Traces of powers of H for a compass model in a field on an open chain of four sites

Each site has a spin ½ with Pauli matrices X, Y, Z, and a string is a product of these. From symmetries and four moments of the spectrum, bound the lowest eigenvalue E₀ of
  (a) H = −X₁X₂ − Z₂Z₃ − X₃X₄ − Y₁ − Y₂ − Y₃ − Y₄
  (b) H = −3X₁X₂ − 3Z₂Z₃ − 3X₃X₄ − Y₁ − 2Y₂ − 2Y₃ − Y₄

Bounds are rounded outwards (lower ones down, upper ones up). Percentages come from the rounded numbers as printed.

(a) Let τ be the trace divided by 16, which picks out the constant term. Then τ(H) = 0 and τ(H²) = 1 + 1 + 1 + 1 + 1 + 1 + 1 = 7. The commuting pairs give
  2(−X₁X₂)(−X₃X₄) = 2X₁X₂X₃X₄
  2(−X₁X₂)(−Y₃) = 2X₁X₂Y₃
  2(−X₁X₂)(−Y₄) = 2X₁X₂Y₄
  2(−Z₂Z₃)(−Y₁) = 2Y₁Z₂Z₃
  2(−Z₂Z₃)(−Y₄) = 2Z₂Z₃Y₄
  2(−X₃X₄)(−Y₁) = 2Y₁X₃X₄
  2(−X₃X₄)(−Y₂) = 2Y₂X₃X₄
  2(−Y₁)(−Y₂) = 2Y₁Y₂
  2(−Y₁)(−Y₃) = 2Y₁Y₃
  2(−Y₁)(−Y₄) = 2Y₁Y₄
  2(−Y₂)(−Y₃) = 2Y₂Y₃
  2(−Y₂)(−Y₄) = 2Y₂Y₄
  2(−Y₃)(−Y₄) = 2Y₃Y₄
so H² = 7 + 2X₁X₂X₃X₄ + 2X₁X₂Y₃ + 2X₁X₂Y₄ + 2Y₁Z₂Z₃ + 2Z₂Z₃Y₄ + 2Y₁X₃X₄ + 2Y₂X₃X₄ + 2Y₁Y₂ + 2Y₁Y₃ + 2Y₁Y₄ + 2Y₂Y₃ + 2Y₂Y₄ + 2Y₃Y₄. Pairing equal strings, τ(H³) = 0 and τ(H⁴) = 7² + 2² + 2² + 2² + 2² + 2² + 2² + 2² + 2² + 2² + 2² + 2² + 2² + 2² = 101.

By Samuelson's inequality, a value taken by a fraction w of a list is within √(variance·(1/w − 1)) of its mean. With w = 1/16, E₀ ≥ −√(7·15) = −√105 ≥ −10.2470.

The string Z₁X₂Z₃X₄ anticommutes with every term, so −E₀ is a level of equal multiplicity, and E₀² fills at least 1/8 of the spectrum of H². For H², the variance is τ(H⁴) − τ(H²)². Here the mean is 7 and the variance is 101 − 49 = 52. So E₀² ≤ 7 + √(52·7) = 7 + 2√91, and E₀ ≥ −5.1068.

The best mixed state proportional to (H − b)² has as its energy the lower root of τ(H²)x² − τ(H³)x − τ(H²)². From 7x² − 49 = 0, E₀ ≤ −√7 ≤ −2.6457. To do better, start from the state with Y₁ = Y₂ = Y₃ = Y₄ = 1. With c = cos θ and s = sin θ, U = exp(iθG/2) has U†PU = cP + i·sPG if P anticommutes with G. Apply U in turn for
  G = X₂Z₃, c₁ = 15/17, s₁ = −8/17
  G = X₃Z₄, c₂ = 12/13, s₂ = 5/13
  G = Z₁X₂, c₃ = 12/13, s₃ = 5/13
Only products of the fixed strings have nonzero means in the starting state, so ⟨X₁X₂⟩ = s₃ = 5/13, ⟨Z₂Z₃⟩ = −s₁c₂c₃ = 1152/2873, ⟨X₃X₄⟩ = s₂ = 5/13, ⟨Y₁⟩ = c₃ = 12/13, ⟨Y₂⟩ = c₁c₃ = 180/221, ⟨Y₃⟩ = c₁c₂ = 180/221, ⟨Y₄⟩ = c₂ = 12/13. This gives ⟨H⟩ = −5/13 − 1152/2873 − 5/13 − 12/13 − 180/221 − 180/221 − 12/13 ≤ −4.6453.

Hence −5.1068 ≤ E₀ ≤ −4.6453, a gap of 9.9% of the trial energy's depth below the spectrum's mean (at 0). Numerically (uncertified) E₀ ≈ −4.6659, so the lower bound has 96% of the slack.

(b) Here τ(H²) = 9 + 9 + 9 + 1 + 4 + 4 + 1 = 37. The commuting pairs give
  2(−3X₁X₂)(−3X₃X₄) = 18X₁X₂X₃X₄
  2(−3X₁X₂)(−2Y₃) = 12X₁X₂Y₃
  2(−3X₁X₂)(−Y₄) = 6X₁X₂Y₄
  2(−3Z₂Z₃)(−Y₁) = 6Y₁Z₂Z₃
  2(−3Z₂Z₃)(−Y₄) = 6Z₂Z₃Y₄
  2(−3X₃X₄)(−Y₁) = 6Y₁X₃X₄
  2(−3X₃X₄)(−2Y₂) = 12Y₂X₃X₄
  2(−Y₁)(−2Y₂) = 4Y₁Y₂
  2(−Y₁)(−2Y₃) = 4Y₁Y₃
  2(−Y₁)(−Y₄) = 2Y₁Y₄
  2(−2Y₂)(−2Y₃) = 8Y₂Y₃
  2(−2Y₂)(−Y₄) = 4Y₂Y₄
  2(−2Y₃)(−Y₄) = 4Y₃Y₄
so H² = 37 + 18X₁X₂X₃X₄ + 12X₁X₂Y₃ + 6X₁X₂Y₄ + 6Y₁Z₂Z₃ + 6Z₂Z₃Y₄ + 6Y₁X₃X₄ + 12Y₂X₃X₄ + 4Y₁Y₂ + 4Y₁Y₃ + 2Y₁Y₄ + 8Y₂Y₃ + 4Y₂Y₄ + 4Y₃Y₄. Pairing equal strings, τ(H³) = 0 and τ(H⁴) = 37² + 18² + 12² + 6² + 6² + 6² + 6² + 12² + 4² + 4² + 2² + 8² + 4² + 4² = 2257.

With w = 1/16, E₀ ≥ −√(37·15) = −√555 ≥ −23.5585.

The string Z₁X₂Z₃X₄ anticommutes with every term, so E₀² fills at least 1/8 of the spectrum of H². Here the mean is 37 and the variance is 2257 − 1369 = 888. So E₀² ≤ 37 + √(888·7) = 37 + 2√1554, and E₀ ≥ −10.763.

From 37x² − 1369 = 0, E₀ ≤ −√37 ≤ −6.0827. To do better, start from the state with Y₁ = Y₂ = Y₃ = Y₄ = 1. Apply U in turn for
  G = X₃Z₄, c₁ = 21/29, s₁ = 20/29
  G = X₁Z₂, c₂ = 21/29, s₂ = 20/29
  G = X₂Z₃, c₃ = 12/13, s₃ = −5/13
Then ⟨X₁X₂⟩ = s₂ = 20/29, ⟨Z₂Z₃⟩ = −c₂s₃ = 105/377, ⟨X₃X₄⟩ = s₁c₃ = 240/377, ⟨Y₁⟩ = c₂ = 21/29, ⟨Y₂⟩ = c₂c₃ = 252/377, ⟨Y₃⟩ = c₁c₃ = 252/377, ⟨Y₄⟩ = c₁ = 21/29. This gives ⟨H⟩ = −3·(20/29) − 3·(105/377) − 3·(240/377) − 21/29 − 2·(252/377) − 2·(252/377) − 21/29 = −3369/377 ≤ −8.9363.

Hence −10.763 ≤ E₀ ≤ −8.9363, a gap of 20% of the trial energy's depth below the spectrum's mean (at 0). Numerically E₀ ≈ −9.1197, so the lower bound has 90% of the slack.